The equation of state of the Hubbard model with correlated hopping on a chain with triangles, four-rings and three sites per cell

Spin-½ electrons move on an infinite one-dimensional lattice with sites A, B and C in each cell. Each cell's bonds, with the far end's cell offset in brackets, are of three types:
  α: A–B, A–B(1)
  β: B–C, C–B(1)
  γ: C–C(1)
Coordination numbers are 2 for A, and 4 for B and C.

  H = Σ_bonds [−t T_ij + κ(X_ij + X_ji)] + Σ_sites U d_i,

with T_ij = Σ_σ (c†_iσ c_jσ + h.c.), n_i = n_i↑ + n_i↓, d_i = n_i↑ n_i↓ and X_ij = Σ_σ (c†_iσ c_jσ + h.c.) n_i,−σ. Here t = 1, κ = 0.6 and U = 2. Let e(n) be the ground-state energy per site at n electrons per site. What do bounds on it prove about the chemical potential, the charge gap at n = 2/3 and phase separation?

Bounds are rounded outwards (lower ones down, upper ones up), the lines' intercepts down and trial values Φ up; a tiny safety margin can shift even round values. Percentages come from the printed numbers.

Lower bounds come from Anderson's argument. In a symmetry-averaged state equivalent terms have equal means, so one cell of H − μ Σ n_i has the same mean as any cluster operator h with the same total coefficient for each type of term. That mean is at least the lowest level of h over all particle numbers. The coefficients are optimized on the sites A0 C0 B1 C1, and then on A0 C0 A1 B1 C1 A2 B2 C2, there with T_ij and S_i·S_j allowed on further pairs (S_i the spin at i), in 7 s a point. Sites are named by position, so B1 is site B of cell 1. Upper bounds are from matrix-product states of bond dimension up to 56. The gap between the two is given relative to the energy that the upper bound gains over uncorrelated sites, filled at random so as to minimize just the on-site terms.

At n = 2/3, with sites numbered from 1 as listed, the coefficients on four sites, at μ = 0.87, round to
  h = −2 T_13 − 2(T_23 + T_34)/2 − T_24 + 1.2 X_13 + 1.2 X_31 + 1.2(X_32 + X_34)/2 + 1.2(X_23 + X_43)/2 + 1.2(X_24 + X_42)/2 + 2 d_1 + 2 d_3 + 2(d_2 + d_4)/2 − 0.87 n_1 − 0.87 n_3 − 0.87(n_2 + n_4)/2.
With 0, 1, 2, … electrons the lowest levels are about 0.00, −3.43, −5.103, −5.107, −4.21, −3.37, −2.53, −0.80, 0.78. The proved minimum gives e ≥ [−5.1067 + 0.87 × 2]/3 ≥ −1.123. A separate certificate, not shown, has less rounded coefficients, and its own minimum over all particle numbers gives −1.122.

The table's other lower bounds, including all those on 8 sites, come from separate certificates that are not shown. Unless stated otherwise, what follows uses the better lower bound in each row. Each certificate holds at every density, as a line of slope μ below e(n).
n | lower bound, 4 sites | lower bound, 8 sites | upper bound | uncorrelated sites | gap | the better bound's line
1/6 | −0.601 | −0.561 | −0.526 | 0 | 6.7% | −0.13 − 2.588n
1/3 | −1.001 | −0.868 | −0.816 | 0 | 6.4% | −0.594 − 0.823n
2/3 | −1.122 | −0.873 | −0.817 | 0 | 6.9% | −1.396 + 0.784n
1 | −0.553 | −0.344 | −0.288 | 0 | 19% | −2.333 + 1.989n
4/3 | 0.200 | 0.349 | 0.387 | 0.667 | 14% | −2.553 + 2.176n
5/3 | 1.040 | 1.096 | 1.117 | 1.333 | 9.7% | −2.834 + 2.358n
11/6 | 1.520 | 1.531 | 1.544 | 1.667 | 11% | −3.617 + 2.808n
Exactly, e(0) = 0 and e(2) = 2.

Since e is convex, its slopes on either side of n lie between those of any chords to a lower and a higher density. The best chords give:
  n = 1/6: μ ≥ (−0.561 − 0)/(1/6) ≥ −3.37 and μ ≤ (−0.816 + 0.561)/(1/6) ≤ −1.53
  n = 1/3: μ ≥ (−0.868 + 0.526)/(1/6) ≥ −2.06 and μ ≤ (−0.817 + 0.868)/(1/3) ≤ 0.16
  n = 2/3: μ ≥ (−0.873 + 0.816)/(1/3) ≥ −0.18 and μ ≤ (−0.288 + 0.873)/(1/3) ≤ 1.76
  n = 1: μ ≥ (−0.344 + 0.817)/(1/3) ≥ 1.41 and μ ≤ (1.117 + 0.344)/(2/3) ≤ 2.20
  n = 4/3: μ ≥ (0.349 + 0.288)/(1/3) ≥ 1.91 and μ ≤ (1.117 − 0.349)/(1/3) ≤ 2.31
  n = 5/3: μ ≥ (1.096 − 0.387)/(1/3) ≥ 2.12 and μ ≤ (1.544 − 1.096)/(1/6) ≤ 2.69
  n = 11/6: μ ≥ (1.531 − 1.117)/(1/6) ≥ 2.48 and μ ≤ (2 − 1.531)/(1/6) ≤ 2.82
The charge gap at n = 2/3, the jump of the slope, is at most 1.76 + 0.18 = 1.94. Chords cannot show that it is positive.

If two densities coexist, e is linear between them. That rules out these pairs, and any that enclose them:
  0 and 1/3: mixed with weights 1/2 and 1/2, they have energy at least −0.434, but e(1/6) ≤ −0.526;
  1/6 and 2/3: mixed with weights 2/3 and 1/3, they have energy at least −0.665, but e(1/3) ≤ −0.816;
  1/3 and 1: mixed with weights 1/2 and 1/2, they have energy at least −0.606, but e(2/3) ≤ −0.817;
  2/3 and 4/3: mixed with weights 1/2 and 1/2, they have energy at least −0.262, but e(1) ≤ −0.288;
  4/3 and 11/6: mixed with weights 1/3 and 2/3, they have energy at least 1.137, but e(5/3) ≤ 1.117;
  5/3 and 2: mixed with weights 1/2 and 1/2, they have energy at least 1.548, but e(11/6) ≤ 1.544.

At a given μ the density minimizes e − μn. A line a + sn and a trial value Φ of e − μn then require a + (s − μ)n ≤ Φ.
  At μ = −1.5 the state with n = 1/3 reaches −0.316, so n ≥ (−0.316 + 0.130)/(−2.588 + 1.5) ≥ 0.17 and n ≤ (−0.316 + 0.594)/(−0.823 + 1.5) ≤ 0.42.
  At μ = −0.5 the state with n = 1/3 reaches −0.649, so n ≥ (−0.649 + 0.130)/(−2.588 + 0.5) ≥ 0.24 and n ≤ (−0.649 + 1.396)/(0.784 + 0.5) ≤ 0.59.
  At μ = 0.5 the state with n = 2/3 reaches −1.150, so n ≥ (−1.150 + 0.594)/(−0.823 − 0.5) ≥ 0.42 and n ≤ (−1.150 + 2.333)/(1.989 − 0.5) ≤ 0.80.
  At μ = 1.5 the state with n = 2/3 reaches −1.817, so n ≥ (−1.817 + 1.396)/(0.784 − 1.5) ≥ 0.58 and n ≤ (−1.817 + 2.333)/(1.989 − 1.5) ≤ 1.06.